Density-matrix bounds for HCCS as C1–C2–H bends, (7e, 6o)

The model geometry is linear, with these bond lengths in Å: C1–S 1.61; C1–C2 1.24; C2–H 1.08. From there the angle C1–C2–H is set to θ = 90°, 105°, 120°, 135°, 150°, 165° and 180°, the two arms turning rigidly. At each point H is the Coulomb Hamiltonian of 7 electrons in the 6 natural orbitals of a ²A″ CASSCF/cc-pVDZ solution, with 11 inner orbitals (10 a′, 1 a″) kept full. This finite model is defined by its integrals in double precision, and its lower bounds say nothing about the continuum.

Orbitals at 165° (Cs labels; main atomic weights):
1 (a′): S 3p
2 (a′): in-plane π(C1–C2); C2 2p 55%, C1 2p 38%
3 (a″): π(C1–S, C1–C2); C1 2p 50%, C2 2p 28%
4 (a″): mixed π; S 3p 70%, C2 2p 27%
5 (a′): in-plane π*(C1–C2); C1 2p 49%, C2 2p 40%
6 (a″): π*(C1–C2); C1 2p 46%, C2 2p 44%

E(θ) is H's lowest doublet eigenvalue, in millihartree (mEh) from −473.749 hartree. The correlation energy will mean its depth below Φ, the high-spin determinant of these orbitals with most weight in that state. How do the lower bounds hold up along this path, and what do they prove about its shape?

Energy bounds are rounded outwards (lower ones down, upper ones up). The gaps and percentages that follow come from the printed numbers.

⟨H⟩ is linear in the one- and two-electron density matrices (the moments), so its minimum under conditions that every state obeys is a lower bound, here certified in interval arithmetic. The minimizing moments are called the optimum. With annihilators a, occupations n = a†a and their total N, ⟨B†B⟩ ≥ 0 for any linear combination B of monomials aa (D), a†a† (Q) or a†a (G). For aaa (T1) or a†aa (T2), the three-electron terms cancel in ⟨B†B + BB†⟩ ≥ 0. With S_z = S = 1/2, the sum rules are ⟨X(N↑ − 4)⟩ = ⟨X(N↓ − 3)⟩ = ⟨XS₊⟩ = 0 for X = 1 or a†a.

Full CI gives the trial state Ψ (²A″), which is numerically exact, so the gaps below are the lower bounds' own slack.
θ | natural occupations | weight of Φ | correlation energy | E ≤
90° | 1.98 1.94 1.93 1.01 0.08 0.06 | 0.92 | 73.0 | −25.833
105° | 1.98 1.93 1.92 1.01 0.09 0.06 | 0.91 | 79.7 | −46.046
120° | 1.98 1.93 1.91 1.01 0.10 0.07 | 0.90 | 82.7 | −61.117
135° | 1.99 1.93 1.92 1.01 0.09 0.07 | 0.91 | 82.6 | −70.787
150° | 1.99 1.93 1.93 1.01 0.08 0.07 | 0.91 | 80.9 | −76.063
165° | 1.99 1.93 1.93 1.00 0.08 0.07 | 0.92 | 78.6 | −78.240
180° | 1.99 1.94 1.93 1.00 0.07 0.07 | 0.92 | 77.5 | −78.677

Lower bounds, with each gap as a share of the correlation energy:
θ | DQ | DQG | DQG+T1 | DQG+T1+T2
90° | −238 (291%) | −34.59 (12%) | −29.37 (4.8%) | −26.315 (0.66%)
105° | −274 (286%) | −55.81 (12%) | −50.10 (5.1%) | −46.628 (0.73%)
120° | −294 (282%) | −71.03 (12%) | −65.31 (5.1%) | −61.768 (0.79%)
135° | −303 (281%) | −80.29 (12%) | −74.88 (5.0%) | −71.472 (0.83%)
150° | −304 (282%) | −85.08 (11%) | −80.02 (4.9%) | −76.756 (0.86%)
165° | −303 (286%) | −87.36 (12%) | −82.30 (5.2%) | −78.937 (0.89%)
180° | −303 (289%) | −88.65 (13%) | −83.28 (5.9%) | −79.418 (0.96%)
mean seconds | 0.07 | 0.1 | 0.3 | 1.8

Next is the DQG optimum, uncertified. An eigenvalue is the least value of a condition's mean square over B with coefficients of norm 1 (– if above −10⁻⁵). At 105°, 120°, 135°, 150°, 165° and 180° another doublet is so close that the optimum may resemble a mixture of states.
θ | DQG gap | largest difference from Ψ's occupations | T1 eigenvalue | T2 eigenvalue | gap closed by T1
90° | 8.757 | 0.052 | −0.015 | −0.022 | 60%
105° | 9.764 | 0.10 | −0.017 | −0.024 | 58%
120° | 9.913 | 0.14 | −0.019 | −0.024 | 58%
135° | 9.503 | 0.18 | −0.019 | −0.023 | 57%
150° | 9.017 | 0.22 | −0.019 | −0.022 | 56%
165° | 9.12 | 0.33 | −0.019 | −0.021 | 55%
180° | 9.973 | 0.43 | −0.019 | −0.022 | 54%

At 90°, Ψ has the leading weights |222100⟩ 0.917, |220120⟩ 0.016, |212101⟩ 0.013 (digits are occupations of that point's natural orbitals, in order). The DQG optimum violates T1, for example on orbitals 1 [in-plane π(C1–S)], 3 [mixed] and 5 [in-plane π*(C1–S, C1–C2)]. For B = a₅↓a₃↓a₁↓ (braces are anticommutators), {B†, B} = n₁↓n₃↓n₅↓ + (1−n₁↓)(1−n₃↓)(1−n₅↓) = 1 − n₁↓ − n₃↓ − n₅↓ + n₁↓n₃↓ + n₁↓n₅↓ + n₃↓n₅↓ has the mean 0.001 in Ψ, but −0.011 in that optimum. Alone, this inequality, the better of two tried, gives E ≥ −34.23, closing 4.1% of the gap.

At 165°, Ψ has the leading weights |222100⟩ 0.916, |202120⟩ 0.019, |221101⟩ 0.018. The DQG optimum violates T1, for example on orbitals 1 [S 3p], 2 [in-plane π(C1–C2)] and 5 [in-plane π*(C1–C2)]. For B = a₅↓a₂↓a₁↓, {B†, B} = n₁↓n₂↓n₅↓ + (1−n₁↓)(1−n₂↓)(1−n₅↓) = 1 − n₁↓ − n₂↓ − n₅↓ + n₁↓n₂↓ + n₁↓n₅↓ + n₂↓n₅↓ has the mean 0.001 in Ψ, but −0.018 in that optimum. Alone, this inequality gives E ≥ −86.61, closing 8.2% of the gap.

That optimum also violates T2, for example on orbitals 1 [S 3p], 2 [in-plane π(C1–C2)], 3 [π(C1–S, C1–C2)], 5 [in-plane π*(C1–C2)] and 6 [π*(C1–C2)]. Take B₁ = a†₆↓a₅↓a₁↓ and B₂ = a†₃↓a₂↓a₁↓.
rounded mean of | Ψ | DQG
{B₁†, B₁} = n₁↓n₅↓(1−n₆↓) + (1−n₁↓)(1−n₅↓)n₆↓ = n₆↓ + n₁↓n₅↓ − n₁↓n₆↓ − n₅↓n₆↓ | 0.030 | 0.009
{B₂†, B₂} = n₁↓n₂↓(1−n₃↓) + (1−n₁↓)(1−n₂↓)n₃↓ | 0.038 | 0.009
{B₁†, B₂} = [n₁↓ + (1−n₁↓)]a†₃↓a†₅↓a₆↓a₂↓ = a†₃↓a†₅↓a₆↓a₂↓ | −0.018 | −0.017
In the last column the cross term's size exceeds the Cauchy–Schwarz limit √(0.009×0.009) = 0.009. For B = B₁ + B₂, ⟨B†B + BB†⟩ = 0.009 + 0.009 − 2×0.017 = −0.016, against 0.032 in Ψ. Alone, this 2×2 block gives E ≥ −87.28, closing 0.9% of the gap.

At 180°, where the DQG gap is largest in mEh, Ψ has the leading weights |222100⟩ 0.918, |221101⟩ 0.018, |202120⟩ 0.017. The DQG optimum violates T1, for example on orbitals 1 [S 3pπ], 2 [π(C1–C2)] and 5 [π*(C1–C2)]. For B = a₅↓a₂↓a₁↓, {B†, B} = n₁↓n₂↓n₅↓ + (1−n₁↓)(1−n₂↓)(1−n₅↓) = 1 − n₁↓ − n₂↓ − n₅↓ + n₁↓n₂↓ + n₁↓n₅↓ + n₂↓n₅↓ has the mean 0.001 in Ψ, but −0.019 in that optimum. Alone, this inequality gives E ≥ −87.78, closing 8.7% of the gap.

That optimum also violates T2, for example on orbitals 1 [S 3pπ], 2 [π(C1–C2)], 3 [π(C1–S, C1–C2)] and 5, 6 [π*(C1–C2)]. Take B₁ = a†₃↓a₂↓a₁↓ and B₂ = a†₆↓a₅↓a₁↓.
rounded mean of | Ψ | DQG
{B₁†, B₁} = n₁↓n₂↓(1−n₃↓) + (1−n₁↓)(1−n₂↓)n₃↓ = n₃↓ + n₁↓n₂↓ − n₁↓n₃↓ − n₂↓n₃↓ | 0.038 | 0.008
{B₂†, B₂} = n₁↓n₅↓(1−n₆↓) + (1−n₁↓)(1−n₅↓)n₆↓ | 0.029 | 0.006
{B₁†, B₂} = [n₁↓ + (1−n₁↓)]a†₂↓a†₆↓a₅↓a₃↓ = a†₂↓a†₆↓a₅↓a₃↓ | −0.017 | −0.016
In the last column the cross term's size exceeds the Cauchy–Schwarz limit √(0.008×0.006) = 0.007. For B = B₁ + B₂, ⟨B†B + BB†⟩ = 0.008 + 0.006 − 2×0.016 = −0.018, against 0.033 in Ψ. Alone, this 2×2 block gives E ≥ −88.51, closing 1.4% of the gap.

One point's lower bound and another's upper bound enclose E(90°) − E(180°), which the trial energies put at 52.844.
conditions | at least | at most | width over that
DQG | −34.59 − (−78.677) = 44.087 | −25.833 − (−88.65) = 62.817 | 35%
DQG+T1 | −29.37 − (−78.677) = 49.307 | −25.833 − (−83.28) = 57.447 | 15%
DQG+T1+T2 | −26.315 − (−78.677) = 52.362 | −25.833 − (−79.418) = 53.585 | 2.3%
Even the last rung cannot show that 180° is lower than 165°.